Cluster expansion of a lattice gas on the rectangular lattice: how to share the energy among clusters

The infinite rectangular lattice consists of the integer points (x, y), with metric R² = x² + 2y². Each site has an occupation n = 0 or 1, and H = Σ V nᵢnⱼ + Σ W nᵢnⱼnₖ − Σ μ nᵢ, counting each pair once, with couplings labelled by symmetry class. W acts on every image of the right triangle (0,0), (1,0), (0,1) (4 per site).

class | R² | example | pairs per site
1 | 1 | (0,0) to (1,0) | 1
2 | 2 | (0,0) to (0,1) | 1
3 | 3 | (0,0) to (1,1) | 2

Bound the ground-state energy per site, E₀, for (V₁, V₂, V₃, W, μ) = (3, 1, 1, −1, 1), (6, 3, −1, −1, 6) and (10, 2, 3, −1, 6).

With spatial averages θ = ⟨n⟩, P = ⟨nᵢnⱼ⟩ and T = ⟨nᵢnⱼnₖ⟩, the energy per site is E = V₁P₁ + V₂P₂ + 2V₃P₃ + 4WT − μθ. If a cluster's energy ε averages to E over its symmetry images, then E₀ ≥ min ε. Equal shares divide each coefficient by the number of such terms in the cluster. Optimized shares, from a linear program, move weight between terms that are congruent under the lattice's symmetries. Consistent marginals also allow differences of congruent products that are not in H, which average to zero too. Every bound is checked exactly on all states. The clusters need not be nested, and a site's letter also stands for its value.

sites | cluster | terms in θ, P₁, P₂, P₃, T | states up to symmetry
4 | a (0,0), b (1,0), c (0,1), d (1,1) | 4, 2, 2, 2, 4 | 7
6 | a (0,0), b (1,0), c (2,0), d (0,1), e (1,1), f (2,1) | 6, 4, 3, 4, 8 | 24
8 | a (0,−1), b (−1,0), c (0,0), d (1,0), e (−1,1), f (0,1), g (1,1), k (0,2) | 8, 4, 5, 8, 12 | 88
9 | a (0,0), b (1,0), c (2,0), d (0,1), e (1,1), f (2,1), g (0,2), k (1,2), l (2,2) | 9, 6, 6, 8, 16 | 168
12 | a (0,−1), b (1,−1), c (2,−1), d (0,0), e (1,0), f (2,0), g (0,1), k (1,1), l (2,1), m (0,2), o (1,2), p (2,2) | 12, 8, 9, 12, 24 | 1120

The 4-site cluster can be checked by hand. The table below lists its states up to symmetry, with their sums of the terms in θ, P₁, P₂, P₃, T, and their energies.
For (3, 1, 1, −1, 1), equal shares for (θ, P₁, P₂, P₃, T) are (−1/4, 3/2, 1/2, 1, −1), which gives ε₁ ≥ −1/4.
For (6, 3, −1, −1, 6), equal shares are (−3/2, 3, 3/2, −1, −1), which gives ε₂ ≥ −4.
For (10, 2, 3, −1, 6), equal shares are (−3/2, 5, 1, 3, −1), which gives ε₃ ≥ −2.

abcd | sums of its terms | 4ε₁ | 2ε₂ | 2ε₃
0000 | 0, 0, 0, 0, 0 | 0 | 0 | 0
0001 | 1, 0, 0, 0, 0 | −1 | −3 | −3
0011 | 2, 1, 0, 0, 0 | 4 | 0 | 4
0101 | 2, 0, 1, 0, 0 | 0 | −3 | −4
0110 | 2, 0, 0, 1, 0 | 2 | −8 | 0
0111 | 3, 1, 1, 1, 1 | 5 | −4 | 7
1111 | 4, 2, 2, 2, 4 | 4 | −6 | 16

For (3, 1, 1, −1, 1), take particles only where 2x + y ≡ 0 mod 4 (4-site cell). Its moments (θ, P₁, P₂, P₃, T) are (1/4, 0, 0, 0, 0), so E₀ ≤ −1/4. The table gives a lowest state of each cluster under equal shares, and its lower bounds. Gaps, in brackets, are relative to the ordering energy (a uniformly random configuration’s energy minus this one’s), 1/2 + 1/4 = 3/4. Consistent marginals gain nothing over optimized shares on these clusters. An entry “same” repeats the bound to its left.

sites | lowest state | equal | optimized
4 | 0001 | −1/4 | same
6 | 000101 | −1/3 (11%) | −1/4
8 | 01010001 | −3/8 (17%) | −1/4
9 | 101000101 | −4/9 (26%) | −1/4
12 | 000101000101 | −1/3 (11%) | −1/4

So E₀ = −1/4. On 6 sites equal shares pick 000101, which, averaged over the cluster's symmetries, gives ⟨b⟩ = 0 but ⟨a⟩ = 1/2, although these are congruent.

For (6, 3, −1, −1, 6), take particles only where x + y ≡ 0 mod 2 (2-site cell). Its moments are (1/2, 0, 0, 1/2, 0), so E₀ ≤ −4. Gaps, in brackets, are relative to the ordering energy, −7/4 + 4 = 9/4. Consistent marginals gain nothing over optimized shares on these clusters.

sites | lowest state | equal | optimized
4 | 0110 | −4 | same
6 | 010101 | −4 | same
8 | 11011011 | −43/10 (13%) | −4
9 | 101010101 | −13/3 (15%) | −4
12 | 010101010101 | −4 | same

So E₀ = −4. On 8 sites equal shares pick 11011011, which gives ⟨c⟩ = 0 but ⟨a⟩ = 1.

For (10, 2, 3, −1, 6), take particles only where x ≡ 0 mod 2 (2-site cell). Its moments are (1/2, 0, 1/2, 0, 0), so E₀ ≤ −2. Gaps, in brackets, are relative to the ordering energy, 1 + 2 = 3. Consistent marginals gain nothing over optimized shares on these clusters.

sites | lowest state | equal | optimized
4 | 0101 | −2 | same
6 | 101101 | −8/3 (22%) | −2
8 | 01010001 | −9/4 (8.3%) | −2
9 | 101000101 | −8/3 (22%) | −2
12 | 101101101101 | −8/3 (22%) | −2

So E₀ = −2. On 6 sites equal shares pick 101101, which gives ⟨be⟩ = 0 but ⟨ad⟩ = 1.

The linear programs for the two largest clusters took 0.08 s on 9 sites and 0.7 s on 12 sites.